Uncertainty principles compared for a Coulomb potential with a 1/r³ core in three dimensions

(a) A particle in three dimensions has H = −∇² + V with V = 1/(2r³) − 4/r (ħ²/2m = 1). E₀ is its lowest energy with angular momentum ℓ = 2. Find which inequalities for the kinetic energy T bound E₀, and how well.
(b) As in (a), with V = 1/r³ − 4/r.
(c) As in (a), with V = 9/r³ − 4/r.

Bounds are rounded outwards (lower ones down, upper ones up). Gaps and percentages come from the rounded numbers as printed.

(a) Writing ψ = r²Yf(r), with Y a spherical harmonic, makes f a radial function in 7 dimensions, with ∇²f = f″ + 6f′/r and weight r⁶.

The radial field r^q has divergence (q + 6)r^(q − 1), so Cauchy–Schwarz gives 4T⟨r^(2q)⟩ ≥ (q + 6)²⟨r^(q − 1)⟩². The power means ⟨r^k⟩^(1/k) grow with k.

Hardy, q = −1. T ≥ (25/4)⟨1/r²⟩, so H ≥ U = −4/r + 25/(4r²) + 1/(2r³), and
  r³(U + 5/8) = 5r³/8 − 4r² + 25r/4 + 1/2 = (5/8)r(r − 13/4)² + (1/16)(r − 45/16)² + 23/4096 ≥ 0
gives E₀ ≥ −5/8 = −0.625.

Coulomb, q = 0. With s = 1/⟨1/r⟩, T ≥ 9/s², while ⟨1/r⟩ = 1/s and ⟨1/r³⟩ ≥ 1/s³. So ⟨H⟩ ≥ F = −4/s + 9/s² + 1/(2s³), and
  s³(F + 4/9) = 4s³/9 − 4s² + 9s + 1/2 = (4/9)s(s − 9/2)² + 1/2 ≥ 0
gives E₀ ≥ −4/9 > −0.444445.

Heisenberg, q = 1. With s = √⟨r²⟩, T ≥ 49/(4s²). But ⟨1/r⟩ ≥ 1/s points the wrong way for −4/r, so the minimum of −4/s + 49/(4s²) + 1/(2s³), about −0.3244, is not shown to be a bound. Numerically it lies above E₀.

Upper bound. The mean energy of any trial state is at least E₀. Take f = φ = r^(1/12) e^(−2r/3), so that f′/φ = 1/(12r) − 2/3. Averaging over the normalized φ², ⟨rⁿ⁺¹⟩/⟨rⁿ⟩ = (6n + 43)/8, so ⟨1/r³⟩ = 512/28675, ⟨1/r²⟩ = 64/1147 and ⟨1/r⟩ = 8/37. Then
  kinetic = ⟨4/9 − 1/(9r) + 1/(144r²)⟩ = 4/9 − 8/333 + 4/10323 = 1448/3441
  potential = ⟨−4/r + 1/(2r³)⟩ = −32/37 + 256/28675 = −24544/28675
and E₀ ≤ 1448/3441 − 24544/28675 < −0.435129.

So −0.444445 ≤ E₀ ≤ −0.435129, a gap of 2.1% of the binding energy. Numerically (uncertified) E₀ ≈ −0.4351506. On the same scale the lower bounds −0.625000 and −0.444445 miss it by 44% and 2.1%, and the upper by 0.0050%.

(b) Hardy, q = −1. T ≥ (25/4)⟨1/r²⟩, so H ≥ U = −4/r + 25/(4r²) + 1/r³, and
  r³(U + 49/80) = 49r³/80 − 4r² + 25r/4 + 1 = (r − 10/3)²(49r/80 + 1/12) + 2/27 ≥ 0
gives E₀ ≥ −49/80 = −0.6125.

Coulomb, q = 0. With s = 1/⟨1/r⟩, T ≥ 9/s², while ⟨1/r⟩ = 1/s and ⟨1/r³⟩ ≥ 1/s³. So ⟨H⟩ ≥ F = −4/s + 9/s² + 1/s³, and
  s³(F + 7/16) = 7s³/16 − 4s² + 9s + 1 = (7/16)s(s − 14/3)² + (1/12)(s − 19/6)² + 71/432 ≥ 0
gives E₀ ≥ −7/16 = −0.4375.

Heisenberg, q = 1. With s = √⟨r²⟩, T ≥ 49/(4s²). But ⟨1/r⟩ ≥ 1/s points the wrong way for −4/r, so the minimum of −4/s + 49/(4s²) + 1/s³, about −0.3223, is not shown to be a bound. Numerically it lies above E₀.

Upper bound. Take f = φ = r^(1/6) e^(−2r/3), so that f′/φ = 1/(6r) − 2/3. Averaging over the normalized φ², ⟨rⁿ⁺¹⟩/⟨rⁿ⟩ = (3n + 22)/4, so ⟨1/r³⟩ = 4/247, ⟨1/r²⟩ = 1/19 and ⟨1/r⟩ = 4/19. Then
  kinetic = ⟨4/9 − 2/(9r) + 1/(36r²)⟩ = 4/9 − 8/171 + 1/684 = 91/228
  potential = ⟨−4/r + 1/r³⟩ = −16/19 + 4/247 = −204/247
and E₀ ≤ 91/228 − 204/247 = −1265/2964 < −0.426788.

So −0.437500 ≤ E₀ ≤ −0.426788, a gap of 2.5% of the binding energy. Numerically (uncertified) E₀ ≈ −0.4268357. On the same scale the lower bounds −0.612500 and −0.437500 miss it by 43% and 2.5%, and the upper by 0.011%.

(c) Hardy, q = −1. T ≥ (25/4)⟨1/r²⟩, so H ≥ U = −4/r + 25/(4r²) + 9/r³, and
  r³(U + 97/200) = 97r³/200 − 4r² + 25r/4 + 9 = (97/200)r(r − 9/2)² + (73/200)(r − 2857/584)² + 247151/934400 ≥ 0
gives E₀ ≥ −97/200 = −0.485.

Coulomb, q = 0. With s = 1/⟨1/r⟩, T ≥ 9/s², while ⟨1/r⟩ = 1/s and ⟨1/r³⟩ ≥ 1/s³. So ⟨H⟩ ≥ F = −4/s + 9/s² + 9/s³, and
  s³(F + 109/289) = 109s³/289 − 4s² + 9s + 9 = (s − 17/3)²(109s/289 + 14/51) + 5/27 ≥ 0
gives E₀ ≥ −109/289 > −0.37717.

Heisenberg, q = 1. With s = √⟨r²⟩, T ≥ 49/(4s²). But ⟨1/r⟩ ≥ 1/s points the wrong way for −4/r, so the minimum of −4/s + 49/(4s²) + 9/s³, about −0.2952, is not shown to be a bound. Numerically it lies above E₀.

Upper bound. Take f = φ = r^(7/6) e^(−2r/3), so that f′/φ = 7/(6r) − 2/3. Averaging over the normalized φ², ⟨rⁿ⁺¹⟩/⟨rⁿ⟩ = (3n + 28)/4, so ⟨1/r³⟩ = 32/5225, ⟨1/r²⟩ = 8/275 and ⟨1/r⟩ = 4/25. Then
  kinetic = ⟨4/9 − 14/(9r) + 49/(36r²)⟩ = 4/9 − 56/225 + 98/2475 = 194/825
  potential = ⟨−4/r + 9/r³⟩ = −16/25 + 288/5225 = −3056/5225
and E₀ ≤ 194/825 − 3056/5225 = −5482/15675 < −0.34972.

So −0.37717 ≤ E₀ ≤ −0.34972, a gap of 7.8% of the binding energy. Numerically (uncertified) E₀ ≈ −0.349924. On the same scale the lower bounds −0.48500 and −0.37717 miss it by 39% and 7.8%, and the upper by 0.058%.